The saturation field of the extended Hubbard model on the zigzag ladder

Spin-½ electrons move on an infinite one-dimensional lattice. The bonds are of two types:
  α (first neighbours): j–(j+1), with t = 1, V = 3
  β (second neighbours): j–(j+2), with t = 0.5, V = 1.5
Each site has four bonds.

  H = Σ_bonds [−t T_ij + V n_i n_j] + Σ_sites U d_i,

with T_ij = Σ_σ (c†_iσ c_jσ + h.c.), n_i = n_i↑ + n_i↓ and d_i = n_i↑ n_i↓. Here U = 4. There is n = 1 electron per site. A field adds −ω times the total Sᶻ. What is the least ω = ω_c at which the state with all spins up is a ground state?

Bounds are rounded outwards (lower ones down, upper ones up), and Lanczos's values of Δ up; a tiny safety margin can shift even round values. Percentages come from the printed bounds.

A lower bound on ω_c. The polarized state cannot hop, and is an eigenstate of H with energy 4.5 per site. If one flipped spin changes H by Δ, a dilute gas of them wins for ω < −Δ. Apply S⁻_i, summed over the cells R with phase exp(ikR) at k = π. Lanczos's recursion from this state has the diagonal elements 0, 1, 2.5, 4, 4 and squared couplings 8, 4, 4, 4. Two vectors give Δ = 0.5 − √(0.25 + 8) ≤ −2.3722, and further ones −2.7143, −2.7579 and −2.7626.
A larger basis has every configuration, up to translation, that H reaches in a few steps from a flip within one site. With 49 of them, the lowest Δ is about 0.000 at k = 0, −0.642 at π/6, −1.715 at π/3, −2.513 at π/2, −2.859 at 2π/3, −2.881 at 3π/4, −2.842 at 5π/6 and −2.763 at π. At k = 3π/4, the best of 13 values scanned, the proved bounds are:
steps | configurations | ω_c is at least
1 | 5 | 2.7264
2 | 9 | 2.8733
3 | 13 | 2.8809
4 | 17 | 2.8813
Going on to 49 configurations adds nothing at this precision.
The flip can also fall apart. A hole at k = 2π/3 changes H by at most −10.4999, and a distant down electron at k = 0 by at most 10.0000, so ω_c ≥ 0.4999, which is no better.

An upper bound. Spread the terms of one cell of H − ωSᶻ − μ Σ n_i over equivalent places in a cluster operator h, or in several (I, II, …). The whole is then a positive sum of symmetric copies of these, so if all spins up is lowest in each, it is an exact ground state. The table has the least ω for which this was proved, with each type of term's total shared equally and with the shares optimized. In equal sharing, each of several clusters counts once for every symmetric copy that it has per cell.
row | sites | bonds | equal weights | optimized | excess over 2.8813 | seconds
(a) | 0 1; 0 2 | 1α; 1β | 12.945 | 9.001 | 212% | <0.1
(b) | 0 1 2 | 2α 1β | 4.843 | 4.843 | 68% | <0.1
(c) | 0 1 2 3 | 3α 2β | 6.398 | 3.792 | 32% | 0.2
(d) | 0 1 2 3 4 | 4α 3β | 6.846 | 3.335 | 16% | 0.3
(e) | 0 1 2 3 4 5 | 5α 4β | 6.104 | 3.122 | 8.4% | 1
(f) | 0 1 2 3 4 5 6 | 6α 5β | 5.614 | 3.054 | 6.0% | 3

Row (a), with sites numbered from 1 as listed, has bonds α 12 in I and β 12 in II. At ω = 9.01 and μ = 13.495, take
  h on I = −T_12 + 2.667(d_1 + d_2)/2 + 3 n_1 n_2 − 8.711(n_1 + n_2)/2 − 6.005(Sᶻ_1 + Sᶻ_2)/2.
  h on II = −0.5 T_12 + 1.333(d_1 + d_2)/2 + 1.5 n_1 n_2 − 4.784(n_1 + n_2)/2 − 3.005(Sᶻ_1 + Sᶻ_2)/2.
All spins up has −8.7135 and −4.7865. With Sᶻ lower by ½, 1, 3/2, … the lowest levels exceed that by about 0.48, 0.003, 3.48, 6.01 on I; 0.03, 0.002, 1.53, 3.01 on II. So ω_c ≤ 9.01. The table's 9.001 has a separate certificate, not shown, with less rounded coefficients.

Row (b) has bonds α 12 23, β 13. At ω = 4.85 and μ = 8.083, take
  h = −(T_12 + T_23)/2 − 0.5 T_13 + 2.667(d_1 + d_3)/2 + 1.333 d_2 + 3(n_1 n_2 + n_2 n_3)/2 + 1.5 n_1 n_3 − 5.389(n_1 + n_3)/2 − 2.694 n_2 − 3.233(Sᶻ_1 + Sᶻ_3)/2 − 1.617 Sᶻ_2.
All spins up has −6.008. The levels exceed that by about 0.003, 0.003, 0.06, 1.62, 3.24, 4.85. So ω_c ≤ 4.85. The table's 4.843 has a separate certificate.

Row (d) has bonds α 12 23 34 45, β 13 24 35. At ω = 3.34 and μ = 10.816, take
  h = −0.411(T_12 + T_45)/2 − 0.589(T_23 + T_34)/2 − 0.404(T_13 + T_35)/2 − 0.096 T_24 + 0.063(d_1 + d_5)/2 + 1.969(d_2 + d_4)/2 + 1.968 d_3 + 0.626(n_1 n_2 + n_4 n_5)/2 + 2.374(n_2 n_3 + n_3 n_4)/2 + 0.755(n_1 n_3 + n_3 n_5)/2 + 0.745 n_2 n_4 − 1.401(n_1 + n_5)/2 − 5.416(n_2 + n_4)/2 − 3.999 n_3 − 0.852(Sᶻ_1 + Sᶻ_5)/2 − 1.421(Sᶻ_2 + Sᶻ_4)/2 − 1.067 Sᶻ_3.
All spins up has −7.986. The levels exceed that by about 0.05, 0.001, 0.001, 0.09, 0.33, 0.69, 1.17, 1.60, 2.83, 3.34. So ω_c ≤ 3.34. The table's 3.335 has a separate certificate.

Row (e) has bonds α 12 23 34 45 56, β 13 24 35 46. At ω = 3.13 and μ = 10.758, take
  h = −0.276(T_12 + T_56)/2 − 0.488(T_23 + T_45)/2 − 0.236 T_34 − 0.26(T_13 + T_46)/2 − 0.24(T_24 + T_35)/2 − 0.015(d_1 + d_6)/2 + 1.067(d_2 + d_5)/2 + 2.948(d_3 + d_4)/2 + 0.217(n_1 n_2 + n_5 n_6)/2 + 1.514(n_2 n_3 + n_4 n_5)/2 + 1.269 n_3 n_4 + 0.354(n_1 n_3 + n_4 n_6)/2 + 1.146(n_2 n_4 + n_3 n_5)/2 − 0.531(n_1 + n_6)/2 − 3.348(n_2 + n_5)/2 − 6.879(n_3 + n_4)/2 − 0.505(Sᶻ_1 + Sᶻ_6)/2 − 1.101(Sᶻ_2 + Sᶻ_5)/2 − 1.524(Sᶻ_3 + Sᶻ_4)/2.
All spins up has −7.823. The levels exceed that by about 0.03, 0.001, 0.002, 0.003, 0.11, 0.31, 0.50, 0.81, 1.35, 1.74, 2.74, 3.13. So ω_c ≤ 3.13. The table's 3.122 has a separate certificate.

Row (f) is best, and equal weights reach only 4.843. Result: 2.8813 ≤ ω_c ≤ 3.054. So no larger complex can lie more than 0.1727 per flip below the best of the trial states. The upper bound comes from row (f), by a separate certificate that is not shown.